Zero-range trimers of two identical ⁸⁸Sr bosons and one ⁸⁷Rb atom

Two identical ⁸⁸Sr bosons and one ⁸⁷Rb atom are at rest in the continuum, with orbital angular momentum L = 0. Units are such that ħ²/2m = 87/88 and 1. The ⁸⁸Sr–⁸⁷Rb pairs alone have zero-range s-wave forces, which act only while the third particle's wave number q is below Λ = 1. The scattering length is a = −50, −200, −1000, ∞, 5000, 300 or 40. Enclose the trimers' energies E = −B.

Bounds and ranges are rounded outwards (lower ends down, upper ends up), with λ rounded up. Percentage excesses come from the printed bounds.

Counting levels. Below the dimer threshold, the number of levels under −B equals the number of eigenvalues above 1 of the Skorniakov–Ter-Martirosian kernel K(q, q′) on 0 < q < Λ (Birman–Schwinger). With k = ħ²/2m, a pair ij and its spectator l have kinetic energy κp² + νq², where κ = kᵢ + kⱼ and ν = kₗ + kᵢkⱼ/κ, and d(q) is the pair's inverse scattering amplitude. Passing a particle k from a pair κ to a pair κ′ contributes w/(π sin φ) times the Legendre function Q₀(z) = artanh(1/z), where sin φ = k/√(κκ′) and w counts the exchanges:
⁸⁸Sr–⁸⁷Rb has κ = 175/88 and ν ≈ 1.486, so d(q) = √(0.7471q² + (88/175)B) − 1/a;
w = 1 and sin φ ≈ 0.5029 give K ≈ 0.6330 Q₀[((175/88)q² + (175/88)q′² + B)/(2qq′)]/√(d(q) d(q′)).
These decimals are rounded, and everything is calculated from the unrounded κ, ν and sin φ.

Scale invariance. At B = 1/a = 0 and without the cut-off, K multiplies q^(is − 1/2) by 2w sinh(φs)/[s sin 2φ cosh(πs/2)]. At s = 0 and φ ≈ 0.52690 this becomes 2wφ/sin 2φ, which is at most λ = 1.213. It falls to 1 at s₀ ∈ [0.41671, 0.41672], so when every a is infinite there is an Efimov tower, with energy ratios tending to exp(2π/s₀) ≈ 3.5×10⁶. Since Q₀ is positive and falls as B grows, Schur's test rules out levels below −B if d(q) ≥ λq√(ν/κ) for all q < Λ. Take a = ∞. The worst q is Λ, so B ≤ κ(λΛ√(ν/κ) + 1/a)² − νΛ² ≤ 0.701.

Sharper tests. A trace of K² or K⁴ below 1 also excludes levels. For two-sided bounds, K is interpolated at n Gauss points on each of about 12 panels (more at shallower depths). Analyticity bounds the error in the Hilbert–Schmidt norm by a δ ∝ 3⁻ⁿ, and no eigenvalue moves by more. For the lowest level:
test | B ≥ | B ≤ | its excess over the best lower bound | time
Schur's test | – | 0.701 | 5.8×10⁶% | <0.01 s
tr K² < 1 | – | 0.000423 | 3427% | 0.06 s
tr K⁴ < 1 | – | 3.60×10⁻⁵ | 200% | 0.06 s
n = 7, δ ≈ 0.24 | – | 0.0104 | 86627% | 0.04 s
n = 10, δ ≈ 0.0091 | 7.2×10⁻⁶ | 2.0×10⁻⁵ | 67% | 0.09 s
n = 14, δ ≈ 0.00011 | 1.19×10⁻⁵ | 1.21×10⁻⁵ | 0.90% | 0.1 s
n = 19, δ ≈ 4.6×10⁻⁷ | 1.19917×10⁻⁵ | 1.19926×10⁻⁵ | 0.0075% | 0.2 s
At that level K's largest eigenvalues in size are about 1.000, 0.621, 0.341, 0.181 and 0.096; all but the 1 are slack in the traces. As the depth below threshold shrinks, the three highest eigenvalues rise (uncertified; the trace runs over all, unrounded):
depth | first | second | third | tr K²
0.001 | 0.8392 | 0.3711 | 0.1474 | 0.8678
0.0001 | 0.9384 | 0.5115 | 0.2469 | 1.221
1×10⁻⁵ | 1.004 | 0.6290 | 0.3486 | 1.575
1×10⁻⁶ | 1.050 | 0.7244 | 0.4449 | 1.929
1×10⁻⁷ | 1.082 | 0.8011 | 0.5323 | 2.283
1×10⁻⁹ | 1.124 | 0.9126 | 0.6776 | 2.991
1×10⁻¹¹ | 1.148 | 0.9864 | 0.7875 | 3.699

The spectrum, with n = 19 (14 for the last column) and up to five levels. Depths are measured from the threshold.
a | threshold B | depths of the levels | any other is shallower than
−50 | 0 | none found | 1×10⁻¹¹
−200 | 0 | none found | 1×10⁻¹¹
−1000 | 0 | none found | 1×10⁻¹¹
∞ | 0 | [1.199×10⁻⁵, 1.200×10⁻⁵] | 1×10⁻¹¹
5000 | 7.955×10⁻⁸ | [1.638×10⁻⁵, 1.639×10⁻⁵]; [1.080×10⁻⁸, 1.081×10⁻⁸] | 1×10⁻¹¹
300 | 2.210×10⁻⁵ | [0.0001150, 0.0001151] | 2×10⁻⁹
40 | 0.001243 | [0.001482, 0.001483] | 1×10⁻⁷